⁴⁵Ca in the f7/2–p3/2–p1/2–f5/2 shell model with a contact force, spin 1/2

⁴⁵Ca is modelled as five neutrons outside an inert ⁴⁰Ca core, in the finite basis of the orbits 0f7/2, 1p3/2, 1p1/2 and 0f5/2 at ε = 0, 2.1, 4 and 6.5 MeV. They interact only through the contact force −C b³ δ(r₁ − r₂), for oscillator orbitals of length b, with C = 60 MeV. Bound E, the lowest of the 107 levels with spin I = 1/2.

Bounds are rounded outwards (lower ones down, upper ones up). Gaps come from the printed numbers.

Some diagonal elements of the interaction V, in MeV:
f7/2–f7/2, J = 0, 2, 4, 6: −2.92, −0.69, −0.34, −0.17
f7/2–p3/2, J = 2…5: −0.84, 0, −0.26, 0
f7/2–p1/2, J = 3, 4: 0, −0.37
p3/2–p3/2, J = 0, 2: −2.16, −0.43
p3/2–p1/2, J = 1, 2: 0, −0.86
p1/2–p1/2, J = 0: −1.08
Between J = 0 pairs in f7/2, p3/2, p1/2, f5/2, V ≈ [−2.92, −1.16, −0.82, −2.53; −1.16, −2.16, −1.53, −1.01; −0.82, −1.53, −1.08, −0.71; −2.53, −1.01, −0.71, −2.19].

Average over all determinants of (f7/2)⁵. Pair counts times means of the unrounded V are 10·(−0.417) for f7/2–f7/2. With Σε = 0, this centroid, taken without regard to spin, is −4.17.

H is the sum over 10 pairs of V + (ε₁ + ε₂)/4, whose lowest eigenvalues are at least −5.168 (J = 0), −1.555 (J = 2), −0.979 (J = 0) and −0.727 (J = 4). So E ≥ 10·(−5.168) ≥ −51.68. By Sasaki's bound one pair state holds at most (5 − 1)/2 = 2 pairs, so filling the multiplets gives E ≥ 2·(−5.168) + 8·(−1.555) ≥ −22.78.

Minimizing ⟨H⟩ over two-body density matrices that obey necessary conditions gives a lower bound. Coupled to good angular momentum, the matrix has 94 entries, with ⟨I²⟩ = 3/4. D, Q and G require ⟨O†O⟩ ≥ 0 for O = aa, a†a† and a†a, and T1 and T2 require ⟨O†O + OO†⟩ ≥ 0 for a†a†a† and a†a†a, in blocks labelled by the rank of O. Where a row's optimum clearly violates a block not yet imposed, one is named.
conditions | blocks, largest size | E ≥ | gap | violated eigenvalue | time
D | 7, 8 | −31.08 | 429% | G(1): −0.85 | 30 ms
DQ | 14, 8 | −31.08 | 429% | G(1): −0.85 | 60 ms
DG | 15, 13 | −9.28 | 81% | T2(3/2): −0.012 | 70 ms
DQG | 22, 13 | −9.28 | 81% | T2(3/2): −0.012 | 90 ms
+T1 | 31, 28 | −9.28 | 81% | T2(3/2): −0.012 | 0.3 s
+T2 | 41, 89 | −9.17 | 80% | – | 2 s
From above, diagonalization (1,651 states, 0.2 s) gives −4.17. So −9.17 ≤ E ≤ −4.17 MeV, with the lower bound from the +T2 row, whose own certificate isn't printed. Gaps to that upper bound are shares of 6.27 MeV, the depth of V's lowest eigenvalue.

In the trial state, the DQG certificate's squares make up its gap of 5.11 MeV (G 95%, D 5%). Of its 8 G blocks, these matter most. Listed, from unrounded values, are the lowest eigenvalue at the DQ optimum, the MeV lost if the block is dropped, its squares' value in the trial state, and the main transitions in its leading square.
block | eigenvalue | loss | value | transitions
(1) | −0.85 | 2.4 | 2.25 | 59% f5/2→f7/2, 14% p1/2→p3/2, 8% f5/2→f5/2
(5) | −0.48 | 0.86 | 0.05 | 49% f7/2→f7/2, 28% f5/2→f5/2, 17% f5/2→f7/2
(3) | −0.85 | 0.61 | 1.23 | 31% f5/2→f5/2, 17% f5/2→f7/2, 14% f7/2→f7/2
(2) | −0.80 | 0.036 | 1.28 | 24% f5/2→p1/2, 19% f5/2→p3/2, 18% p1/2→f5/2

The orbits' occupations (uncertified), and the number of pairs in the fullest J = 0 state:
optimum | f7/2 | p3/2 | p1/2 | f5/2 | pairs
DQ | 2.46 | 1.13 | 0.50 | 0.92 | 6.32
DQG | 4.41 | 0.35 | 0.08 | 0.17 | 1.74
+T1 | 4.41 | 0.35 | 0.08 | 0.17 | 1.74
+T2 | 4.43 | 0.34 | 0.07 | 0.16 | 1.73
diagonalization | 3.63 | 0.28 | 0.96 | 0.13 | 1.54

With ⟨H⟩ ≤ −4.16 (just above the upper bound) added, the last rung proves that the lowest state has, on average, 1.74 to 5.00 nucleons in f7/2, 0.00 to 2.87 in p3/2, 0.00 to 1.45 in p1/2 and 0.00 to 1.45 in f5/2.